Delsarte–Yudin and Cohn–Woo three-point bounds for 19 axes on ℝP³ with the Gaussian core exp(−5r²)

N = 19 undirected axes in ℝ⁴ act as classical particles. Two at an angle θ have the distance r = sin θ. (As unit quaternions they are orientations of a rigid body, and θ is half the rotation angle.) The energy E sums exp(−5r²) over all 171 pairs, and E₀ is its minimum.

Bounds are rounded outwards (lower ones down, upper ones up). The percentages that pairs and triples leave or close come from the printed bounds.

With t = cos²θ, a pair has f(t) = exp(5t − 5). The zonal polynomials of ℝP³ are P₁ = (4t − 1)/3, P₂ = (16t² − 12t + 1)/5, P₃ = (64t³ − 80t² + 24t − 1)/7, P₄ = (256t⁴ − 448t³ + 240t² − 40t + 1)/9, … By the addition theorem, each structure factor S_k = 1 + (2/19) Σ_pairs P_k(t) is a sum of squares. For h = Σ c_k P_k,
E = 180.5 c₀ − 9.5 h(1) + Σ_pairs (f − h) + 9.5 Σ_(k≥1) c_k S_k,
so E₀ ≥ 180.5 c₀ − 9.5 h(1) if h ≤ f and c₁, c₂, … ≥ 0.

Where should h touch f? The uniform moments are ⟨t^j⟩ = 1/4, 1/8, 5/64, … If S₁ to S_m vanished, a particle's 18 partners would have Σ t^j = 19⟨t^j⟩ − 1 = 15/4, 11/8, 31/64, … up to j = m. Rule m, the Gauss or Radau quadrature for these sums, puts w partners at each root t of a polynomial. As f's derivatives are nonnegative, its Hermite interpolant there is an h ≤ f. Each has c_k ≥ 0, and proves E₀ ≥ 9.5 Σ w f. The last column is the rule's own 1 + Σ w P_(m+1)(t), which no real configuration can make negative. All entries are calculated from the unrounded t and w.
m | polynomial | t (w) | f(t) | lower bound | S_(m+1)
1 | 24t − 5 | 5/24 (18) | 0.01909 | 3.26 | −1.9
2 | t(30t − 11) | 0 (7.77), 11/30 (10.23) | 0.006738, 0.04214 | 4.592 | 0.18
At m = 3, 144t² − 48t − 1 has a root outside (0, 1). Rule 2 has S₄ = 3.2, S₅ = −0.46, S₆ = 1.0, S₇ = 1.3, S₈ = 1.5. Imposing S_k ≥ 0 up to k = 14 gives 4.630.

For an explicit h of degree 2, round the nodes to 0, 0.35, 0.35 (doubled where h is tangent). Calculated unrounded and shown to 5 decimals, f's divided differences are
order 0: 0.00674, 0.03877, 0.03877
order 1: 0.09153, 0.19387
order 2: 0.2924
h = 0.00674 + 0.09153t + 0.2924t(t − 0.35)
= 0.00674 − 0.01081t + 0.2924t²
= 0.04059 + 0.15637 P₁ + 0.09137 P₂.
Here f − h = t(t − 0.35)² f⁽³⁾(ξ)/6 ≥ 0, h(1) = 0.28833 and E₀ ≥ 4.58.

Could real particles follow rule 2? Call its shells A, B. The polynomials ℓ_a = Σ ℓ_ak P_k that are 1 on shell a and 0 on the others are 0.3182 − 2.0455 P₁, 0.6818 + 2.0455 P₁. Sums of their products would be uniform averages, so a pair in shell c, at t, would carry 19 Σ ℓ_ak ℓ_bk P_k(t)/n_k − ℓ_a(1)δ_bc − ℓ_b(1)δ_ac triangles with the other sides a and b, where n_k = 1, 9 counts harmonics. The table uses the unrounded t and ℓ.
ab on c | Gram determinant (best signs) | count
AA on A | 1 | 2.434
AB on A | 0.633 | 4.339
BB on A | 0.267 | 5.888
AA on B | 0.633 | 3.298
AB on B | 0.267 | 4.475
BB on B | 0.344 | 4.752
The counts aren't all integers.

For three distinct particles x, y, z let u = x·y, v = x·z, p = y·z − uv and q = (1 − u²)(1 − v²). The zonal polynomials of the azimuths about x become Q₀ = 1, Q₁ = p, Q₂ = (3p² − q)/2, Q₃ = (5p³ − 3pq)/2, Q₄ = (35p⁴ − 30p²q + 3q²)/8, Q₅ = (63p⁵ − 70p³q + 15pq²)/8, … Averaged over triples, for i, j of the parity of k, M_k[i, j] = 17⟨u^i v^j Q_k⟩ + ⟨u^(i+j) (1 − u²)^k⟩ is positive semidefinite, by the same addition theorem, and the Gram determinant requires q ≥ p². A semidefinite program adds this up to total degree D, and interval arithmetic verifies its bound.
D | moments | nearest shells t (w) with w > 0.06, uncertified | lower bound | seconds
8 | 14 | 0.01 (8.2), 0.37 (9.8) | no gain | 0.3
12 | 33 | 0 (2.4), 0.01 (5.8), 0.37 (9.8) | 4.631 | 0.7
16 | 63 | 0.0003 (4.2), 0.03 (4.2), 0.16 (0.1), 0.38 (9.5) | 4.6598 | 0.9
20 | 107 | 0.002 (4.7), 0.03 (3.5), 0.1 (0.4), 0.38 (9.4) | 4.6661 | 4.6
24 | 168 | 0.0006 (5), 0.05 (3.7), 0.38 (9.4) | 4.6678 | 40

The best of 1000 numerical descents has, numerically, 19 inequivalent sites, with t from 3×10⁻⁶ to 0.469. Its verified energy gives 4.6678 ≤ E₀ ≤ 4.7592. Pairs alone leave 2.7% of the upper bound. Triples close 0% of that at D = 8, 0.8% at D = 12, 23.1% at D = 16, 27.9% at D = 20 and 29.3% at D = 24, leaving 1.9%.

At D = 16 the gain over pairs (uncertified) falls to 84% without q ≥ p², 32% without M₁, 63% without M₂, 40% without M₃, 41% without M₄ and 68% without M₅. It stays above 95% without M₀. These tests don't cover the other constraints. At D = 24, S₁ to S₆ are 0, 0.0049, 0.34, 2.7, 0.24, 0.46 in the relaxed optimum (where 0 means under 10⁻⁴) and 0.0049, 0.014, 0.44, 2.5, 0.31, 0.75 in the trial. On the trial, the certificate's slack comes from M₄ (27%), penalized triangles (21%), M₅ (15%), M₃ (12%), M₂ (6%) and smaller terms (19%).